Lower bounds from smaller clusters, for t p p̄ p̄

Four point charges move in continuous three-dimensional space, with H = Σ pᵢ²/2mᵢ + Σᵢ<ⱼ qᵢqⱼ/rᵢⱼ and ħ = 1. Particles 1 to 4 are t, p, p̄, p̄, with charges +1, +1, −1, −1 and masses 26.58, 8.88, 8.88, 8.88 in muon masses, so that energies are in muonic hartree. Only Coulomb forces act, and nothing decays. E is the bottom of the spectrum, at zero total momentum, with identical particles symmetric in space. Labels such as 13 name groups of particles. Bound E by splitting H.

Bounds are rounded outwards (lower ones down, upper ones up), with each ν in the sums over pairs rounded down. Gaps, and percentages of them, come from the printed numbers.

If H is split into pieces, E is at least the sum of their ground energies. An attraction −g/r with kinetic energy νk²/2, where the momentum k is conjugate to the separation, has the ground energy −g²/(2ν). An isolated pair has ν = 1/mᵢ + 1/mⱼ:
attracting pairs | g | ν | energy alone
13, 14 | 1 | 1/26.58 + 1/8.88 | −3.328
23, 24 | 1 | 1/8.88 + 1/8.88 | −2.22

Drop the repulsions (12, 34) and divide each particle's kinetic energy equally among its attractions. Rounded down, the pairs get ν₁₃ = ν₁₄ = 0.07511; ν₂₃ = ν₂₄ = 0.1126, so E ≥ −½[2 × 1/0.07511 + 2 × 1/0.1126] ≥ −22.195. Better, particle 1 gives 0.5 to 13 and 0.5 to 14; 2 gives 0.5 to 23 and 0.5 to 24; 3 gives 0.67 to 13 and 0.33 to 23; 4 gives 0.67 to 14 and 0.33 to 24. Then ν₁₃ = ν₁₄ = 0.09426; ν₂₃ = ν₂₄ = 0.09346, and E ≥ −½[2 × 1/0.09426 + 2 × 1/0.09346] ≥ −21.309.

At zero total momentum p₁ can be eliminated, and any combination Σcₙpₙ with cⱼ − cᵢ = 1 (and c₁ = 0) is conjugate to the separation of i and j. A semidefinite program picks
k₁₃ = 0.416p₂ + p₃ + 0.22p₄, ν₁₃ = 0.1195
k₁₄ = 0.416p₂ + 0.22p₃ + p₄, ν₁₄ = 0.1195
k₂₃ = −0.61p₂ + 0.39p₃ − 0.131p₄, ν₂₃ = 0.1462
k₂₄ = −0.61p₂ − 0.131p₃ + 0.39p₄, ν₂₄ = 0.1462
To three decimals, Σνk² is 0.15p₂² + 0.15p₃² + 0.15p₄² + 0.075p₂·p₃ + 0.075p₂·p₄ + 0.075p₃·p₄, and twice the kinetic energy is 0.15p₂² + 0.15p₃² + 0.15p₄² + 0.075p₂·p₃ + 0.075p₂·p₄ + 0.075p₃·p₄. Unrounded, the latter minus the former is positive semidefinite. So E ≥ −½[2 × 1/0.1195 + 2 × 1/0.1462] ≥ −15.209.

A triple can also keep part of a repulsion. Each takes a positive part of the kinetic form, which fixes its three ν (rounded here, with their shares of the isolated values; the rest of each is spent in triples that lack that pair). Its energy is at least inf (hφ)/φ for its Hamiltonian h and any φ > 0 (Barta). Here log φ is a polynomial of 255 terms in compactified distances, and Bernstein expansions verify the infimum. With optimized shares:
134: potential −0.6/r₁₃ − 0.6/r₁₄ + 0.66/r₃₄, with ν₁₃ = 0.07886 (52%), ν₁₄ = 0.07886 (52%), ν₃₄ = 0.04048 (18%). Its pair 13 alone would have −2.283, and the triple is above −2.3132.
234: potential −0.36/r₂₃ − 0.36/r₂₄ + 0.34/r₃₄, with ν₂₃ = 0.07851 (35%), ν₂₄ = 0.07851 (35%), ν₃₄ = 0.00395 (1.8%). Its pair 23 alone would have −0.8254, and the triple is above −0.9882.
123 (and likewise 124): potential −0.4/r₁₃ − 0.64/r₂₃ + 0.5/r₁₂, with ν₁₃ = 0.06772 (45%), ν₂₃ = 0.12840 (57%), ν₁₂ = 0.01641 (11%). Its pair 23 alone would have −1.595, and the triple is above −1.6051.
So E ≥ −2.3132 − 0.9882 − 2 × 1.6051 ≥ −6.512.

Alternatively, keep all six forces. At each distance R of its nuclei, a hydrogen molecule's electrons lie above the clamped curve W(R), which includes 1/R and is bounded below separately. Let −ε(s) be the resulting lower bound on the nuclear motion sk²/2 + W, so that ε(0) = 1.1746. Let 3 and 4 play the molecule's electrons, with an inverse mass of at least a = 0.1126, and keep only the relative motion of 1 and 2, whose inverse masses, rounded down, add up to ν = 0.15022. Scaling gives s = ν/a ≥ 1.3, and E ≥ −ε/a = −1.0118/0.1126 ≥ −8.986. Better, give a share θ of the whole potential to this molecule, with a = 0.1118, and the rest to a second, of opposite charges, in which 1 and 2 play the electrons, with inverse mass b = 0.03762. What is left lets the nuclei vibrate with s = (0.15022 − 2b)/a ≥ 0.67 and (0.2252 − 2a)/b ≥ 0.042. So E ≥ −1.0118θ²/a − 1.1168(1 − θ)²/b, whose maximum, near θ = 0.766, is at least −6.936. The value ε = 1.0118 isn't set by the well, but is all that is proved about W beyond R = 170.

From above, 200 correlated Gaussians give E ≤ −5.749, in ball arithmetic. Relative to that energy:
pieces | E ≥ | gap | seconds
pairs, equal shares | −22.195 | 286% | –
pairs, tuned shares | −21.309 | 271% | –
pairs, mixed momenta | −15.209 | 165% | 0.02
triples | −6.512 | 13% | 60
one hydrogen molecule | −8.986 | 56% | –
two hydrogen molecules | −6.936 | 21% | –
Thus −6.512 ≤ E ≤ −5.749, from the row for triples. Triples close 92% of the gap that pairs leave.

The rest is uncertified. The triples' own trial energies add up to −6.464, so up to about 6.3% of their gap comes from bounding them, and the rest from the splitting. With the repulsions dropped, the best triples would give about −14.7. In the Gaussian state the repulsion is 2.48 (12) and 2.51 (34), or 53% of the pairs' gap of 9.460. Each triple's mean in that state exceeds its bound. The last column is the loss, relative to |E|, of the best splitting without that triple and its copies.
triple | mean | excess, over all copies | loss without it
134 | −2.0997 | 0.2135 | 24%
234 | −0.8040 | 0.1842 | 14%
123 (×2) | −1.4230 | 0.3642 | 63%

The relaxations' optimal ⟨1/r⟩, beside the Gaussian state's:
pairs | coupling | pairs' optimum | triples' optimum | Gaussians
12 | +1 | dropped | 2.4 | 2.48
13, 14 | −1 | 8.37 | 5.0 | 4.78
23, 24 | −1 | 6.84 | 3.7 | 3.47
34 | +1 | dropped | 2.1 | 2.51